Zero-point energy of ²³Na⁹Be⁻ from local energies

The ¹Σ⁺ state of ²³Na⁹Be⁻, not rotating, is modelled in cm⁻¹ on the whole line by

H = −3.151 d²/dx² + V, V = 1357y² + 10y³ + 30y⁴, y = 1 − e⁻ˣ < 1.

Here x = 1.1(r − 3.302) for a bond length r in Å, and the reduced mass 6.4742 u gives the kinetic coefficient K = 3.151. V was fitted to CCSD(T)/def2-TZVPPD energies from 2.78 to 4.17 Å (rms error 2 cm⁻¹ about its unrounded minimum) and made to keep a single well outside that range; the rounded numbers define H.

Enclose the lowest eigenvalue E₀, and test the spectroscopic formulas for ²³Na⁹Be⁻ against it. All claims are about this model, not about experiment.

Bounds, including any figure marked "at least", are rounded outwards (lower ones down, upper ones up). Slacks and percentages come from the printed numbers.

Expanding, V = 1357(x² − 0.9926x³ + 0.5944x⁴ + …). Perturbation theory then gives levels Y₀₀ + ωₑ(v + ½) − ωₑxₑ(v + ½)², with ωₑ = 2√(3.151·1357) = 130.780840, ωₑxₑ = 3.011999 and Dunham's constant Y₀₀ = 0.023183.

A Morse curve D(y − η)² has levels (2v + 1)√(KD)(1 − η) − K(v + ½)². With D = 1357.8 and η = −0.0001, V minus that curve is about −1.358×10⁻⁵ − 0.2716y − 0.8y² + 10y³ + 30y⁴, which is at least −0.023 (lowest at y = −0.268). So

E₀ ≥ √(3.151·1357.8)·1.0001 − 3.151/4 − 0.023 ≥ 64.605.

For A = d/dx + W(y), H = K A†A + U with U = V − KW² + K(1 − y)dW/dy, so E₀ ≥ min U. A linear W repeats the Morse comparison. A term wy² in W would cancel the 10y³ at w ≈ 0.0764, and keeps U bounded below for |w| < √(30/3.151) = 3.09. Take

W = −0.49632 + 20.76y + 0.076y²,
U ≈ 64.6386 − 0.002501y − 1.252y² + 0.05696y³ + 29.98y⁴.

U has minima 64.6257 at y = −0.145 and 64.6253 at y = 0.144, so E₀ ≥ 64.625. That removes 37% of the Morse bound's slack. It is still 0.035 under the best upper bound below, 64.6597001. In an uncertified grid solution the discarded K⟨A†A⟩ accounts for 5.9×10⁻⁵ cm⁻¹, and the rest is the mean of U above the bound.

From above, take φ = exp(−20.3x − 20.8e⁻ˣ). Integrating by parts, 41.6⟨yⁿ⁺¹⟩ = (1 − n)⟨yⁿ⟩ + n⟨yⁿ⁻¹⟩, so ⟨y⟩ = 0.02404, ⟨y²⟩ = 0.0240384615, ⟨y³⟩ = 0.00057785 and ⟨y⁴⟩ = 0.00170576. The kinetic energy is 3.151·20.3/2, and

E₀ ≤ ⟨H⟩ ≈ 31.9826500 + 32.6201923 + 0.0057785 + 0.0511729, at most 64.659794.

The local energy Hφ/φ ≈ 64.753 − 6.249y² + 10y³ + 30y⁴ has variance σ² = 0.023692. Also V ≥ 1360(y + 0.0003)² − 0.2, which puts E₁ above 189.1. Temple's inequality, E₀ ≥ ⟨H⟩ − σ²/(E₁ − ⟨H⟩), then lowers ⟨H⟩ by 0.023692/(189.1 − 64.659794) ≈ 0.0001904, to E₀ ≥ 64.659603.

Now multiply φ by a polynomial F(y). Any positive ψ gives Barta's bound E₀ ≥ min Hψ/ψ, which is the factorization with W = −ψ′/ψ; a linear program chooses F for it. Temple's bound uses the F of lowest energy (Ritz's). Each slack is the distance below 64.6597001, relative to the anharmonic shift |E₀ − ωₑ/2| = 0.731.

degree ≤ | Barta | slack | Temple | slack | Ritz (upper) | time
0 | 63.79 | 119% | 64.659603 | 0.013% | 64.659794 | 200 ms
2 | 64.619 | 5.6% | 64.659653 | 0.0064% | 64.659719 | 400 ms
4 | 64.621 | 5.3% | 64.6596937 | 0.00088% | 64.6597016 | 400 ms
6 | 64.6570 | 0.37% | 64.6596999 | 2.7×10⁻⁵% | 64.6597001 | 800 ms
8 | 64.65948 | 0.030% | 64.6597000 | 1.4×10⁻⁵% | 64.6597001 | 1.1 s

Barta's certificate for degree ≤ 6 is F = 1 − 0.00313y + 0.015204y² − 0.0121y³ − 0.0667y⁴ − 0.0444y⁵. Its local energy dips to 64.65710 at y = −0.331, 64.65706 at y = −0.033 and 64.65705 at y = 0.218, while φ has an rms width of 0.15 in y. Sturm's theorem shows that neither F nor (H − 64.657)(Fφ)/φ has a root with y ≤ 1.

No Barta bound in the table passes Temple's for φ alone. For ²³Na⁹Be⁻ the best enclosure is 64.6597000 ≤ E₀ ≤ 64.6597001 cm⁻¹. Hence ωₑ/2 = 65.390 is too high by at least 0.73, ωₑ/2 − ωₑxₑ/4 = 64.6374 is too low by at least 0.022 and ωₑ/2 − ωₑxₑ/4 + Y₀₀ = 64.660603 is too high by at least 0.00090.

Gaps and ratios use the printed bounds unless stated. Intermediate decimals and uncertified values are each rounded from full precision. The final lower bound is the table's at degree 8, and the worked certificates are lower rungs.